Three lower bounds compared for a Coulomb potential with a 1/r⁴ core in three dimensions

(a) A particle in three dimensions has H = −∇² + V with V = 9/r⁴ − 4/r (ħ²/2m = 1). E₀ is its lowest energy. Bound E₀ by a solvable potential, by a factorization and by Temple's inequality.
(b) As in (a), with V = 9/r⁴ − 20/r.

Bounds are rounded outwards (lower ones down, upper ones up), and energy variances are rounded up. Gaps, percentages and ratios of misses come from the rounded numbers as printed.

(a) The ground state has no node, so work among radial states. Here ∇²ψ = ψ″ + 2ψ′/r, with weight r².

The Kratzer potential V₀ = 77/(16r²) − 165/(32r) has levels eₙ = −27225/(256(4n + 11)²). Since
  r⁴(V − V₀ + 1/10) = r⁴/10 + 37r³/32 − 77r²/16 + 9 = (r − 9/4)²(r²/10 + 128r/81 + 16/9) + 337r³/12960 + 7r²/480 ≥ 0
min–max gives E₀ ≥ −225/256 − 1/10 = −1253/1280.

For real W(r), integrating ‖ψ′ + Wψ‖² by parts gives H = A†A + U, with A = d/dr + W and U = V + div W − W², where div W = W′ + 2W/r (it is enough to treat ψ that vanish near r = 0). As A†A ≥ 0, E₀ ≥ inf U, and a number lies under U if the difference can be written with no negative term. With W = k + b/r + a/r², U = −k² + (−2bk + 2k − 4)/r + (−2ak − b² + b)/r² − 2ab/r³ + (9 − a²)/r⁴, and inf U is largest near a = −2.51, b = −0.899 and k = 0.876. For W = 22/25 − 91/(100r) − 5/(2r²),
  div W = 44/(25r) − 91/(100r²) and W² = 484/625 − 1001/(625r) − 35719/(10000r²) + 91/(20r³) + 25/(4r⁴)
  U = −484/625 − 399/(625r) + 26619/(10000r²) − 91/(20r³) + 11/(4r⁴)
  r⁴(U + 829/1000) = 273r⁴/5000 − 399r³/625 + 26619r²/10000 − 91r/20 + 11/4 = (r − 5/3)²[(273/5000)(r − 163/39)² + 2741/78000] + 127r/9000 + 11/3600 ≥ 0
so E₀ ≥ −829/1000 = −0.829.

Let E₁ be the bottom of the rest of the spectrum in this sector. The Kratzer potential V₀ = 15/(4r²) − 5/r has levels eₙ = −25/(2n + 5)². Since
  r⁴(V − V₀) = r³ − 15r²/4 + 9 = r(r − 3)² + (9/4)(r − 2)² ≥ 0
min–max gives E₁ ≥ −25/49 > −13/25. If E₁ ≥ ρ, then (H − E₀)(H − ρ) ≥ 0, so a state of mean energy η < ρ and variance σ² gives Temple's bounds η − σ²/(ρ − η) ≤ E₀ ≤ η.

For ψ = φ = r^(7/2) e^(−r), (H + 1)ψ = (5/r − 63/(4r²) + 9/r⁴)φ. Averaging over the normalized φ², ⟨rⁿ⁺¹⟩/⟨rⁿ⟩ = (n + 10)/2, so ⟨1/r⁸⟩ = 2/2835, ⟨1/r⁶⟩ = 1/945, ⟨1/r⁵⟩ = 2/945, ⟨1/r⁴⟩ = 1/189, ⟨1/r³⟩ = 1/63, ⟨1/r²⟩ = 1/18 and ⟨1/r⟩ = 2/9. Then
  (ψ, (H + 1)ψ) = ⟨5/r − 63/(4r²) + 9/r⁴⟩ = 10/9 − 7/8 + 1/21 = 143/504
  ‖(H + 1)ψ‖² = ⟨25/r² − 315/(2r³) + 3969/(16r⁴) + 90/r⁵ − 567/(2r⁶) + 81/r⁸⟩ = 25/18 − 5/2 + 21/16 + 4/21 − 3/10 + 2/35 = 751/5040
so η = −1 + 143/504 = −361/504 and σ² = 751/5040 − (143/504)² < 0.0686. Thus E₀ ≥ −361/504 − 0.0686/(−13/25 + 361/504) > −1.066.

So −0.829 ≤ E₀ ≤ −0.716, a gap of 18% of the zero-point energy (0.617). Numerically (uncertified) E₀ ≈ −0.8254. On the same scale the lower bounds −0.979, −0.829 and −1.066 miss it by 25%, 0.58% and 39%, and the upper by 18%. Here the factorization comes 0.1536/0.0036 ≈ 43 times closer than the solvable potential.

(b) The Kratzer potential V₀ = 63/(4r²) − 27/r has levels eₙ = −729/(2n + 9)². Since
  r⁴(V − V₀ + 4/5) = 4r⁴/5 + 7r³ − 63r²/4 + 9 = (r − 5/4)²(4r²/5 + 9r + 63/16) + (25/16)(r − 27/20)² ≥ 0
min–max gives E₀ ≥ −9 − 4/5 = −49/5.

With W = b + a/r², U = −b² + (2b − 20)/r − 2ab/r² + (9 − a²)/r⁴, and inf U is largest near a = −3.00 and b = 2.00. For W = 2 − 3/r²,
  div W = 4/r and W² = 4 − 12/r² + 9/r⁴
  U = −4 − 16/r + 12/r²
  r²(U + 28/3) = 16r²/3 − 16r + 12 = (16/3)(r − 3/2)² ≥ 0
so E₀ ≥ −28/3 > −9.34.

The Kratzer potential V₀ = 12/r² − 128/(5r) has levels eₙ = −4096/(25(n + 4)²). Since
  r⁴(V − V₀) = 28r³/5 − 12r² + 9 = (r − 3/2)²(28r/5 + 39/10) + (9/10)(r − 1/2)² ≥ 0
min–max gives E₁ ≥ −4096/625 > −20/3.

For ψ = φ = r⁷ e^(−5r), (H + 25)ψ = (60/r − 56/r² + 9/r⁴)φ. Averaging over the normalized φ², ⟨rⁿ⁺¹⟩/⟨rⁿ⟩ = (n + 17)/10, so ⟨1/r⁸⟩ = 15625/81081, ⟨1/r⁶⟩ = 3125/18018, ⟨1/r⁵⟩ = 625/3276, ⟨1/r⁴⟩ = 125/546, ⟨1/r³⟩ = 25/84, ⟨1/r²⟩ = 5/12 and ⟨1/r⟩ = 5/8. Then
  (ψ, (H + 25)ψ) = ⟨60/r − 56/r² + 9/r⁴⟩ = 75/2 − 70/3 + 375/182 = 4430/273
  ‖(H + 25)ψ‖² = ⟨3600/r² − 6720/r³ + 3136/r⁴ + 1080/r⁵ − 1008/r⁶ + 81/r⁸⟩ = 1500 − 2000 + 28000/39 + 18750/91 − 25000/143 + 15625/1001 = 795125/3003
so η = −25 + 4430/273 = −2395/273 and σ² = 795125/3003 − (4430/273)² < 1.46. Thus E₀ ≥ −2395/273 − 1.46/(−20/3 + 2395/273) > −9.47.

So −9.34 ≤ E₀ ≤ −8.77, a gap of 16% of the zero-point energy (3.46). Numerically (uncertified) E₀ ≈ −8.873. On the same scale the lower bounds −9.80, −9.34 and −9.47 miss it by 27%, 13% and 17%, and the upper by 3.0%. Here the factorization comes 0.597/0.467 ≈ 1.3 times closer than Temple's inequality.